The best shape of cluster for the t–J–V model on the strained honeycomb lattice at n = 5/6

Spin-½ electrons move on an infinite two-dimensional lattice with sites A and B in each cell, and the operators c are projected so that no site is doubly occupied. Each cell's bonds, with the far end's cell offset in brackets, are of two types:
  α (zigzag chains): B–A(1,0), B–A(0,1), with t = 1, V = 3, J = 1
  β (between chains): A–B, with t = 0.7, V = 2.1, J = 0.49
Each site has three bonds.

  H = Σ_bonds [−t T_ij + V n_i n_j + J(S_i·S_j − (1/4) n_i n_j)],

with T_ij = Σ_σ (c†_iσ c_jσ + h.c.), n_i = n_i↑ + n_i↓ and S_i the spin at i. There are n = 5/6 electrons per site, or 5/3 per cell, and e is the ground-state energy per site.

Which of these clusters of eight sites gives the highest lower bound on e? Sites are named by position, so B10 is site B of cell (1,0).
  (a) A00 B00 A01 B01 A11 B11 A12 B12
  (b) B00 A01 B01 A02 B02 A10 B10 A12
  (c) A01 B01 A02 A10 B10 A11 B11 A12
  (d) A02 B02 A03 B10 A11 B11 A12 A20
  (e) B00 A01 B01 A02 B02 B11 A12 A21
  (f) B01 A02 B10 A11 B11 A12 A20 A21
  (g) B01 A02 B02 A03 B10 A11 B11 A12
  (h) B00 A01 B01 A02 A10 B10 A11 A20
  (i) B01 A02 B02 B10 A11 B11 A12 A21

Bounds are rounded outwards (lower ones down, upper ones up). Gaps come from the printed numbers.

Averaging a ground state over the lattice's symmetries keeps its energy and gives equivalent terms equal means. All sites are equivalent. So if a cluster operator h has the same total coefficient, for each type of term, as one cell of H − μ Σ n_i, then 2e − (5/3)μ = ⟨h⟩, which is at least the lowest level λ of h over all sectors of particle number and Sᶻ. Each bound has its own best μ, and a cluster's means refer to a mixture of the lowest states of h with the right density. A cell has two α bonds and one β bond, so with the sites numbered as listed, equal weights are:
cluster | bonds | shape | weight of a bond (α, β) | of a site
(a) | α 23 45 67, β 12 34 56 78 | path | 2/3, 1/4 | 1/4
(b) | α 12 16 34 58, β 23 45 67 | path | 1/2, 1/3 | 1/4
(c) | α 23 26 56 78, β 12 45 67 | tree | 1/2, 1/3 | 1/4
(d) | α 23 27 45 48 67, β 12 56 | tree | 2/5, 1/2 | 1/4
(e) | α 12 34 57 67 68, β 23 45 | path | 2/5, 1/2 | 1/4
(f) | α 12 14 34 37 56 58, β 45 | tree | 1/3, 1 | 1/4
(g) | α 12 16 34 38 56 78, β 23 67 | 6-ring, two dangling sites | 1/3, 1/2 | 1/4
(h) | α 12 15 34 37 67 68, β 23 56 | 6-ring, two dangling sites | 1/3, 1/2 | 1/4
(i) | α 12 15 37 45 67 68, β 23 56 | 6-ring, two dangling sites | 1/3, 1/2 | 1/4

Upper bounds come from trial states. Uncorrelated sites, filled at random, have energy 997/384. A Fermi sea with one fixed spin direction on each site in a tripled cell (a net spin of 0.08 per site, densities that differ by up to 0.62 on equivalent sites) gives e ≤ 2.0798. Separate strips holding 8/9 of the bonds, in matrix-product states of bond dimension 120, give e ≤ 1.8826. A gap is the distance from a lower bound to 1.8826, relative to the energy 997/384 − 1.8826 ≈ 0.7138 gained over the uncorrelated sites.

Each bound is at its best μ. N lists the particle numbers in one optimal mixture, with uncertified probabilities.
cluster | equal weights | optimized weights | gap | N | seconds
(a) | 1.2544 | 1.5720 | 44% | 6 (0.33), 7 (0.67) | 0.8
(b) | 1.3113 | 1.6453 | 33% | 6 (0.33), 7 (0.67) | 1
(c) | 1.0086 | 1.7415 | 20% | 6 (0.33), 7 (0.67) | 1
(d) | 1.2488 | 1.7157 | 23% | 6 (0.33), 7 (0.67) | 2
(e) | 1.4831 | 1.6607 | 31% | 6 (0.33), 7 (0.67) | 0.9
(f) | 0.8302 | 1.7429 | 20% | 6 (0.33), 7 (0.67) | 0.8
(g) | 1.3437 | 1.7500 | 19% | 6 (0.33), 7 (0.67) | 0.8
(h) | 1.3850 | 1.7556 | 18% | 6 (0.33), 7 (0.67) | 0.8
(i) | 1.3740 | 1.7501 | 19% | 6 (0.33), 7 (0.67) | 0.9

Cluster (h) is best after optimization, while with equal weights (e) is best. Here a cluster with more bonds always gives the better optimized bound. Reweighting helps (f) most, by 0.9127.

The weights of (a), at μ = 8.27, round to
  h = −1.16(T_23 + T_67)/2 − 0.84 T_45 − 0.1(T_12 + T_78)/2 − 0.6(T_34 + T_56)/2 + 1.09(S_2·S_3 + S_6·S_7)/2 + 0.91 S_4·S_5 − 0.03(S_1·S_2 + S_7·S_8)/2 + 0.52(S_3·S_4 + S_5·S_6)/2 + 3.12(n_2 n_3 + n_6 n_7)/2 + 2.38 n_4 n_5 + 0.72(n_1 n_2 + n_7 n_8)/2 + 1.2575(n_3 n_4 + n_5 n_6)/2 − 0.75(n_1 + n_8)/2 − 4.17(n_2 + n_7)/2 − 4.99(n_3 + n_6)/2 − 6.63(n_4 + n_5)/2.
With 0, 1, 2, … electrons the lowest levels are about 0.00, −4.21, −7.04, −9.71, −10.30, −10.56, −10.642, −10.638, −10.58. The proved minimum gives e ≥ [−10.6419 + 8.27 × 5/3]/2 ≥ 1.5707. A separate certificate, not shown, has less rounded coefficients, and its own minimum over all particle numbers gives 1.5720.

The weights of (i), at μ = 8.39, round to
  h = −0.44(T_12 + T_37)/2 − 0.92(T_15 + T_67)/2 − 0.64(T_45 + T_68)/2 − 0.1 T_23 − 0.6 T_56 + 0.33(S_1·S_2 + S_3·S_7)/2 + 0.99(S_1·S_5 + S_6·S_7)/2 + 0.68(S_4·S_5 + S_6·S_8)/2 + 0.03 S_2·S_3 + 0.46 S_5·S_6 + 1.41(n_1 n_2 + n_3 n_7)/2 + 2.37(n_1 n_5 + n_6 n_7)/2 + 1.72(n_4 n_5 + n_6 n_8)/2 + 0.7175 n_2 n_3 + 1.26 n_5 n_6 − 4.23(n_1 + n_7)/2 − 3.01(n_2 + n_3)/2 − 1.9(n_4 + n_8)/2 − 7.64(n_5 + n_6)/2.
The levels are about 0.00, −4.54, −7.27, −8.84, −9.92, −10.35, −10.484, −10.483, −10.36. The proved minimum gives e ≥ [−10.4837 + 8.39 × 5/3]/2 ≥ 1.7498. A separate certificate with less rounded coefficients gives 1.7501.

For (h), at μ = 8.5, h is the sum over rows of the coefficient times the average of the operators.
operators | equal share | mean at equal shares (uncertified) | optimized coefficient, rounded
T_ij on α bonds, total −2:
  T_12, T_15 | 1/3 | 0.03 | −0.28
  T_34, T_68 | 1/3 | 0.17 | −0.62
  T_37, T_67 | 1/3 | 0.37 | −1.1
S_i·S_j on α bonds, total 2:
  S_1·S_2, S_1·S_5 | 1/3 | −0.47 | 0.13
  S_3·S_4, S_6·S_8 | 1/3 | −0.23 | 0.68
  S_3·S_7, S_6·S_7 | 1/3 | −0.14 | 1.19
n_i n_j on α bonds, total 5.5:
  n_1 n_2, n_1 n_5 | 1/3 | 0.93 | 1.34
  n_3 n_4, n_6 n_8 | 1/3 | 0.44 | 1.45
  n_3 n_7, n_6 n_7 | 1/3 | 0.37 | 2.71
n_i, total −17:
  n_1 | 1/8 | 0.99 | −1.44
  n_2, n_5 | 1/4 | 0.94 | −3.69
  n_3, n_6 | 1/4 | 0.46 | −7.09
  n_4, n_8 | 1/4 | 0.99 | −1.68
  n_7 | 1/8 | 0.91 | −3.1
The terms that leave no choice add −0.7(T_23 + T_56)/2 + 0.49(S_2·S_3 + S_5·S_6)/2 + 1.9775(n_2 n_3 + n_5 n_6)/2.
The levels are about 0.00, −4.18, −7.63, −9.11, −9.96, −10.49, −10.655, −10.656, −10.55. The proved minimum gives e ≥ [−10.6558 + 8.5 × 5/3]/2 ≥ 1.7554. A separate certificate with less rounded coefficients gives 1.7556. Equal weights let ⟨n_1 n_2⟩ exceed ⟨n_3 n_7⟩ by 0.56, and the optimum brings both to about 0.67.

The gap 0.1270 of (h) splits among the terms of H by the difference of their uncertified means:
term | coefficient per site | mean in the bound | in the best trial state | part of the gap
T_ij on α bonds | −1 | 0.3025 | 0.2753 | 0.027
T_ij on β bonds | −0.35 | 0.2755 | 0.1509 | 0.044
S_i·S_j on α bonds | 1 | −0.3054 | −0.2905 | 0.015
n_i n_j on α bonds | 2.75 | 0.6679 | 0.6692 | 0.004
S_i·S_j on β bonds | 0.245 | −0.1549 | −0.0392 | 0.028
n_i n_j on β bonds | 791/800 | 0.6686 | 0.6780 | 0.009

Two shapes can share H, each adding its own λ. Pairing (h) with (a), (b), (c), (d), (e), (f), (g) or (i) gains nothing at this precision.

Result: 1.7556 ≤ e ≤ 1.8826, a gap of 18%. The lower bound comes from the separate certificate for cluster (h). The best mean-field energy found, 2.0798, is too high by 0.1972 to 0.3242.

With J and V set to zero, the optimized bounds become (a) −0.4407, (b) −0.4389, (c) −0.4319, (d) −0.4359, (e) −0.4378, (f) −0.4305, (g) −0.4284, (h) −0.4279 and (i) −0.4273, so now (i) is best.